LiHe⁴⁺ at a bond length of 2, 4dσ state: a lower bound for an excited state, by cutting at its nodes

An electron moves around two fixed nuclei on the z axis: A, of charge 3, at z = −1, and B, of charge 2, at z = 1. Its distances are a from A and b from B. In atomic units, without the constant Coulomb energy between A and B,
  H = −∇²/2 + V, with V = −3/a − 2/b.
Use the prolate spheroidal coordinates λ = (a + b)/2 and μ = (a − b)/2, and let p = λ² − μ², so that λ ≥ 1, −1 ≤ μ ≤ 1 and V = μ/p − 5λ/p. The eigenfunctions with angular momentum 0 about the axis can be taken to be a function of λ times a function of μ. E is the energy of the one with one node in λ and two nodes in μ, named here by its united-atom limit. Numerically, E ≈ −0.956599 (computed). The task is to prove E ≥ −0.96 without a basis set.

On functions of λ and μ, 2p(H + 0.96) acts as the sum of
  L = −(λ² − 1)∂²/∂λ² − 2λ∂/∂λ + 1.92λ² − 10λ and
  M = −(1 − μ²)∂²/∂μ² + 2μ∂/∂μ + 2μ − 1.92μ².
Let F be L's eigenvalue with one node, and G be M's with two nodes. If −0.96 is replaced by a higher energy, F + G falls, because p > 0, and it vanishes at E. So the claim is that F + G ≥ 0. Numerically F ≈ −5.0612 and G ≈ 5.0954, so the two lower bounds can afford to lose 0.0342 between them.

To bound an eigenvalue with n nodes, cut the range at any n points. Vanishing there is n conditions, so by the min–max principle the eigenvalue is at least the lowest of the pieces' own lowest eigenvalues, for functions that vanish at the cuts. Nothing is lost if the cuts are at the true nodes. By Barta's inequality, a piece's lowest eigenvalue is at least the infimum of w = Lφ/φ, or Mφ/φ, for any smooth φ that is positive inside it. Take φ to be exp(−S) times a factor that vanishes at the cuts, with separate coefficients in S on each piece. Each round works on one variable, and first tries moving its cuts, if any are free to move. If there are none, or that wins back too little of the loss, it adds a term instead. The terms to try are drawn at random from a short list, with some constants sized from the computed mean of λ on its outermost piece. They are judged by the total over the pieces, since moving the cuts can share out a gain. Optimized values are only computed. The losses come from the printed numbers, as does the final percentage, which is rounded up.

A hydrogen-like 4d orbital with this energy has its radial node at r ≈ 2.17. At that distance from the axis in the midplane, λ = √(1 + r²), so first cut at λ = 2.4.
On 1 ≤ λ ≤ 2.4, with φ = (2.4 − λ) exp(−αλ),
  w = −α²(λ² − 1) + (2α − 10)λ + 1.92λ² − 2α(λ² − 1)/(2.4 − λ) + 2λ/(2.4 − λ).
The best choice is α ≈ 0.169, for which inf w ≈ −7.35.
On λ ≥ 2.4, with φ = (λ − 2.4) exp(−αλ),
  w = −α²(λ² − 1) + (2α − 10)λ + 1.92λ² + 2α(λ² − 1)/(λ − 2.4) − 2λ/(λ − 2.4).
The best choice is α ≈ 0.940, for which inf w ≈ −2.41.

First cut μ at the nodes of the united atom's spherical harmonic, μ = −0.58 and 0.58. With only μ in S, some piece has no bound (computed), so include μ² too.
On −1 ≤ μ ≤ −0.58, with φ = (−0.58 − μ) exp(−αμ − βμ²),
  w = 2β(1 − μ²) + (2 − 2α)μ − (4β + 1.92)μ² − 2α(1 − μ²)/(−0.58 − μ) − 2μ/(−0.58 − μ) − 4βμ(1 − μ²)/(−0.58 − μ) − (1 − μ²)(α + 2βμ)².
The best choice is α ≈ 0.816 and β ≈ −0.043, for which inf w ≈ 2.65.
On −0.58 ≤ μ ≤ 0.58, with φ = (0.58 + μ)(0.58 − μ) exp(−αμ − βμ²),
  w = 2β(1 − μ²) + (2 − 2α)μ − (4β + 1.92)μ² − (6μ² − 2)/((0.58 + μ)(0.58 − μ)) − 4αμ(1 − μ²)/((0.58 + μ)(0.58 − μ)) − 8βμ²(1 − μ²)/((0.58 + μ)(0.58 − μ)) − (1 − μ²)(α + 2βμ)².
The best choice is α ≈ 0.116 and β ≈ −0.111, for which inf w ≈ 5.68.
On 0.58 ≤ μ ≤ 1, with φ = (μ − 0.58) exp(−αμ − βμ²),
  w = 2β(1 − μ²) + (2 − 2α)μ − (4β + 1.92)μ² + 2α(1 − μ²)/(μ − 0.58) + 2μ/(μ − 0.58) + 4βμ(1 − μ²)/(μ − 0.58) − (1 − μ²)(α + 2βμ)².
The best choice is α ≈ −0.966 and β ≈ 0.129, for which inf w ≈ 6.26.

Round 1. The bounds lose 2.3 on F and 2.4 on G, so work on G. The lowest piece is −1 ≤ μ ≤ −0.58. A piece's level rises as it shrinks, so adjust the cuts numerically, towards equal bounds. Rounded, the new cuts are at μ = −0.6942 and 0.492, and inf w on the pieces is 5.0820, 5.0830 and 5.0834.

Round 2. The bounds lose 2.3 on F and 0.013 on G, so work on F. The lowest piece is 1 ≤ λ ≤ 2.4. A piece's level rises as it shrinks, so adjust the cut numerically, towards equal bounds. Rounded, the new cut is at λ = 1.95, and inf w on the pieces is −5.68 and −5.71.

Round 3. The bounds lose 0.65 on F and 0.013 on G, so work on F. An attempt to move the cut gains little. The piece whose bound is furthest below its own computed level is λ ≥ 1.95, where the best S is about 0.97λ, for which w is 25.14, −3.66, −5.71, 0.06 and 40.98 at λ = 2, 2.5, 3.4, 5.7 and 10.1. Try another term in S:
  term | inf w on each piece
  1/(1 + λ) | −5.37, −4.66
  ln(5 + λ) | −5.42, −5.18
  λ² | −5.44, −5.71
  ln(1 + λ) | −5.38, −4.71
On the unbounded piece, λ² or λ³ would send w to −∞, so neither is ever used there, and the last entry in such a row is just the old bound.
Keep 1/(1 + λ), which has the highest total, so that S = αλ + β/(1 + λ).

Round 4. The bounds lose 0.31 on F and 0.013 on G, so work on F. The lowest piece is 1 ≤ λ ≤ 1.95. A piece's level rises as it shrinks, so adjust the cut numerically, towards equal bounds. Rounded, the new cut is at λ = 1.898, and inf w on the pieces is −5.139 and −5.132.

Round 5. The bounds lose 0.078 on F and 0.013 on G, so work on F. An attempt to move the cut gains little. The piece whose bound is furthest below its own computed level is λ ≥ 1.898, where the best S is about 1.1687λ + 3.69/(1 + λ), for which w is −4.778, −4.856, −5.100, −3.789 and 13.007 at λ = 2, 2.4, 3.3, 5.6 and 10.1. Try another term in S:
  term | inf w on each piece
  ln(1 + λ) | −5.130, −4.953
  ln(5 + λ) | −5.130, −4.991
  λ² | −5.131, −5.132
Keep ln(1 + λ), which has the highest total, so that S = αλ + β/(1 + λ) + γ ln(1 + λ).

Round 6. The bounds lose 0.069 on F and 0.013 on G, so work on F. The lowest piece is 1 ≤ λ ≤ 1.898. A piece's level rises as it shrinks, so adjust the cut numerically, towards equal bounds. Rounded, the new cut is at λ = 1.88346, and inf w on the pieces is −5.0617 and −5.0617.

The bounds are now about −5.0617 and 5.0820, whose sum is safely positive. So it is enough to prove F ≥ −5.07 and G ≥ 5.07. On each piece, try subsets of the terms, and keep the fewest that leave room for rounding. Round their coefficients one at a time, optimizing the rest again. With these rounded coefficients, each piece's inequality is one for a polynomial on an interval, and is proved by Bernstein subdivision:
  1 ≤ λ ≤ 1.88346: φ = (1.88346 − λ) exp(−S) with S = 1.276λ + 1.6/(1 + λ) − ln(1 + λ) gives w ≥ −5.07
  λ ≥ 1.88346: φ = (λ − 1.88346) exp(−S) with S = 1.3752λ + 0.96/(1 + λ) − 1.5 ln(1 + λ) gives w ≥ −5.07
  −1 ≤ μ ≤ −0.6942: φ = (−0.6942 − μ) exp(−S) with S = 1.51μ + 0.14μ² gives w ≥ 5.07
  −0.6942 ≤ μ ≤ 0.492: φ = (0.492 − μ)(0.6942 + μ) exp(−S) with S = 0.325μ − 0.134μ² gives w ≥ 5.07
  0.492 ≤ μ ≤ 1: φ = (μ − 0.492) exp(−S) with S = −0.63μ + 0.05μ² gives w ≥ 5.07
Hence F + G ≥ 0, and E ≥ −0.96, which is within 0.36% of the computed E.